Order of two Bloch levels at k = (1/2, 1/2, 0) in a base-centred orthorhombic lattice with space group Cmcm

A particle in the infinite continuum has H = −∇² + V, with

V = −2 C₁ + 2 C₂
C₁ = cos x cos y
C₂ = cos x sin y sin z

The coordinates are the phases bᵢ·r of the conventional cell's reciprocal basis, so ∇² = ∂x² + 0.75∂y² + 1.25∂z², with energies in units of ħ²b₁²/2m. Reciprocal vectors G = (h, j, l) have integer entries with h + j even, and |G|² = h² + 0.75j² + 1.25l².

At Bloch vector k = (1/2, 1/2, 0), sector A is even under (x, y, z) → (x, y, −z + π), and odd under (−x, −y, z + π). Sector B is even under (−x, −y, z + π) and (x, y, −z + π). Bound their lowest levels, E_A and E_B, and Δ = E_B − E_A.

Bounds are rounded outwards (lower ones down, upper ones up). Percentages and bounds on Δ come from the printed numbers.

Term by term V ≥ −(2×1 + 2×1) = −4, and subdividing the cell proves V ≥ v = −2.83.

Sector A has symmetrized waves of kinetic energy 0.4375, 1.6875, 1.9375, …, of which twelve are needed.

function | kinetic energy t | mean square
f₁ = sin(x/2 + y/2) | 0.4375 | 1/2
f₂ = cos(x/2 + y/2) sin z | 1.6875 | 1/4
f₃ = sin(x/2 − 3y/2) | 1.9375 | 1/2
f₄ = sin(3x/2 − y/2) | 2.4375 | 1/2
f₅ = cos(x/2 − 3y/2) sin z | 3.1875 | 1/4
f₆ = cos(3x/2 − y/2) sin z | 3.6875 | 1/4
f₇ = sin(3x/2 + 3y/2) | 3.9375 | 1/2
f₈ = sin(x/2 + 5y/2) | 4.9375 | 1/2
f₉ = cos(3x/2 + 3y/2) sin z | 5.1875 | 1/4
f₁₀ = cos(x/2 + 5y/2) sin z | 6.1875 | 1/4
f₁₁ = sin(3x/2 − 5y/2) | 6.9375 | 1/2
f₁₂ = cos(3x/2 − 5y/2) sin z | 8.1875 | 1/4

C₁f₁ = −(1/4) f₁ − (1/4) f₃ + (1/4) f₄ + (1/4) f₇
C₂f₁ = (1/4) f₂ − (1/4) f₅ + (1/4) f₆ − (1/4) f₉
Vf₁ = 0.5 f₁ + 0.5 f₂ + 0.5 f₃ − 0.5 f₄ − 0.5 f₅ + 0.5 f₆ − 0.5 f₇ − 0.5 f₉
C₁f₃ = −(1/4) f₁ + (1/4) f₄ − (1/4) f₈ + (1/4) f₁₁
C₂f₃ = −(1/4) f₂ − (1/4) f₆ + (1/4) f₁₀ + (1/4) f₁₂
Vf₃ = 0.5 f₁ − 0.5 f₂ − 0.5 f₄ − 0.5 f₆ + 0.5 f₈ + 0.5 f₁₀ − 0.5 f₁₁ + 0.5 f₁₂

So f₁ has energy θ = 0.4375 + 0.5 = 0.9375, and squared couplings (after normalization) w₂ = 0.5²/2 = 0.125, w₃ = 0.5² = 0.25, w₄ = 0.5² = 0.25, w₅ = 0.5²/2 = 0.125, w₆ = 0.5²/2 = 0.125, w₇ = 0.5² = 0.25 and w₉ = 0.5²/2 = 0.125. Orthogonal to f₁ and f₃, H ≥ t + v ≥ 1.6875 − 2.83 = −1.1425. So E = −1.29 is a lower bound if the Schur complement of H − E on f₁ and f₃ is nonnegative. Each other function lowers that by at most the product of its couplings over t + v − E, which leaves 1/2 × [[a, b], [b, c]], with
a = 2.2275 − 0.125/0.1475 − 0.25/0.8975 − 0.125/1.6475 − 0.125/2.1475 − 0.25/2.3975 − 0.125/3.6475 ≥ 0.828
c = 3.2275 − 0.125/0.1475 − 0.25/0.8975 − 0.125/2.1475 − 0.25/3.3975 − 0.125/4.6475 − 0.25/5.3975 − 0.125/6.6475 ≥ 1.877
|b| = |0.5 + 0.125/0.1475 − 0.25/0.8975 + 0.125/2.1475| ≤ 1.128
As a > 0 and ac ≥ b², E_A ≥ −1.29. From above, f₁ + u f₃ has energy (0.9375 + u + 1.9375 u²)/(1 + u²), and u = −0.41 gives E_A ≤ 0.74.

Sector B starts at t = 0.4375, 1.6875, 1.9375, …, of which twelve are needed.

function | t | mean square
g₁ = cos(x/2 + y/2) | 0.4375 | 1/2
g₂ = sin(x/2 + y/2) sin z | 1.6875 | 1/4
g₃ = cos(x/2 − 3y/2) | 1.9375 | 1/2
g₄ = cos(3x/2 − y/2) | 2.4375 | 1/2
g₅ = sin(x/2 − 3y/2) sin z | 3.1875 | 1/4
g₆ = sin(3x/2 − y/2) sin z | 3.6875 | 1/4
g₇ = cos(3x/2 + 3y/2) | 3.9375 | 1/2
g₈ = cos(x/2 + 5y/2) | 4.9375 | 1/2
g₉ = sin(3x/2 + 3y/2) sin z | 5.1875 | 1/4
g₁₀ = sin(x/2 + 5y/2) sin z | 6.1875 | 1/4
g₁₁ = cos(3x/2 − 5y/2) | 6.9375 | 1/2
g₁₂ = sin(3x/2 − 5y/2) sin z | 8.1875 | 1/4

C₁g₁ = (1/4) g₁ + (1/4) g₃ + (1/4) g₄ + (1/4) g₇
C₂g₁ = (1/4) g₂ − (1/4) g₅ − (1/4) g₆ + (1/4) g₉
Vg₁ = −0.5 g₁ + 0.5 g₂ − 0.5 g₃ − 0.5 g₄ − 0.5 g₅ − 0.5 g₆ − 0.5 g₇ + 0.5 g₉
C₁g₃ = (1/4) g₁ + (1/4) g₄ + (1/4) g₈ + (1/4) g₁₁
C₂g₃ = −(1/4) g₂ + (1/4) g₆ + (1/4) g₁₀ − (1/4) g₁₂
Vg₃ = −0.5 g₁ − 0.5 g₂ − 0.5 g₄ + 0.5 g₆ − 0.5 g₈ + 0.5 g₁₀ − 0.5 g₁₁ − 0.5 g₁₂

Here θ = 0.4375 − 0.5 = −0.0625, and w₂ = 0.5²/2 = 0.125, w₃ = 0.5² = 0.25, w₄ = 0.5² = 0.25, w₅ = 0.5²/2 = 0.125, w₆ = 0.5²/2 = 0.125, w₇ = 0.5² = 0.25 and w₉ = 0.5²/2 = 0.125. Keeping g₁ and g₃, with E = −1.32 below 1.6875 − 2.83:
a = 1.2575 − 0.125/0.1775 − 0.25/0.9275 − 0.125/1.6775 − 0.125/2.1775 − 0.25/2.4275 − 0.125/3.6775 ≥ 0.014
c = 3.2575 − 0.125/0.1775 − 0.25/0.9275 − 0.125/2.1775 − 0.25/3.4275 − 0.125/4.6775 − 0.25/5.4275 − 0.125/6.6775 ≥ 2.061
|b| = |−0.5 + 0.125/0.1775 − 0.25/0.9275 + 0.125/2.1775| ≤ 0.008
As a > 0 and ac ≥ b², E_B ≥ −1.32. From above, g₁ + u g₃ has energy (−0.0625 − u + 1.9375 u²)/(1 + u²), and u = 0.24 gives E_B ≤ −0.18.

So far −2.06 ≤ Δ ≤ 1.11, which leaves the order open. Now let P project on a sector's n functions of least kinetic energy, listed above or not. Ritz's upper bound ignores the rest. Schur's lower bound keeps the couplings to them, but lowers V to −2.83 among them. Aronszajn's lowers W = V + 2.83 ≥ 0 to WP(PWP)⁻¹PW, and also bounds the second level, which Temple's inequality needs.

sector | n | Ritz (upper) | Schur | Aronszajn | Temple | (upper − best lower)/splitting | time
A | 1 | 0.94 | −1.27 | −1.18 | no bound | 310% | 5 ms
A | 3 | 0.44 | −0.72 | −0.49 | no bound | 136% | 4 ms
A | 7 | 0.216 | 0.103 | 0.124 | −0.343 | 13% | 5 ms
A | 16 | 0.167 | 0.152 | 0.153 | 0.046 | 2.0% | 5 ms
A | 36 | 0.15675 | 0.15662 | 0.15662 | 0.15440 | 0.019% | 8 ms
A | 80 | 0.15664124 | 0.15664080 | 0.15664080 | 0.15662689 | 6.4×10⁻⁵% | 18 ms
B | 1 | −0.06 | −1.44 | −1.26 | no bound | 176% | 4 ms
B | 3 | −0.21 | −1.11 | −0.91 | −5.07 | 102% | 4 ms
B | 7 | −0.474 | −0.563 | −0.553 | −0.651 | 12% | 5 ms
B | 16 | −0.5199 | −0.5289 | −0.5284 | −0.5500 | 1.2% | 5 ms
B | 36 | −0.52649 | −0.52662 | −0.52662 | −0.52733 | 0.019% | 8 ms
B | 80 | −0.52659868 | −0.52659912 | −0.52659911 | −0.52660400 | 6.3×10⁻⁵% | 17 ms

Hence −0.68324035 ≤ Δ ≤ −0.68323948, and B is lower. Among all the levels at this k (uncertified), E_A is band 2 and E_B is band 1.

First-order perturbation theory gives Δ = −1. Second order gives 0.9375 − 0.125/1.25 − 0.25/1.5 − 0.25/2 − 0.125/2.75 − 0.125/3.25 − 0.25/3.5 − 0.125/4.75 ≈ 0.364 for A, which is provably too high, by about 30% of |Δ|. For B it gives −0.0625 − 0.125/1.25 − 0.25/1.5 − 0.25/2 − 0.125/2.75 − 0.125/3.25 − 0.25/3.5 − 0.125/4.75 ≈ −0.636, which is provably too low, by about 16% of |Δ|.

Against E_B ≈ −0.5266, at n = 7 the Ritz value, −0.4748, is 0.0518 too high and the Schur bound, −0.5622, is 0.0356 too low. The omitted part of the state has mean kinetic energy 5.8 and mean potential −0.7 (uncertified), where the bound assumes −2.83. Giving every omitted function the least of their kinetic energies, 4.9375, makes the Schur bound −0.5907, which multiplies its error by 1.8. Using the floor −4 instead makes the Schur bound −0.6112, which multiplies its error by 2.4.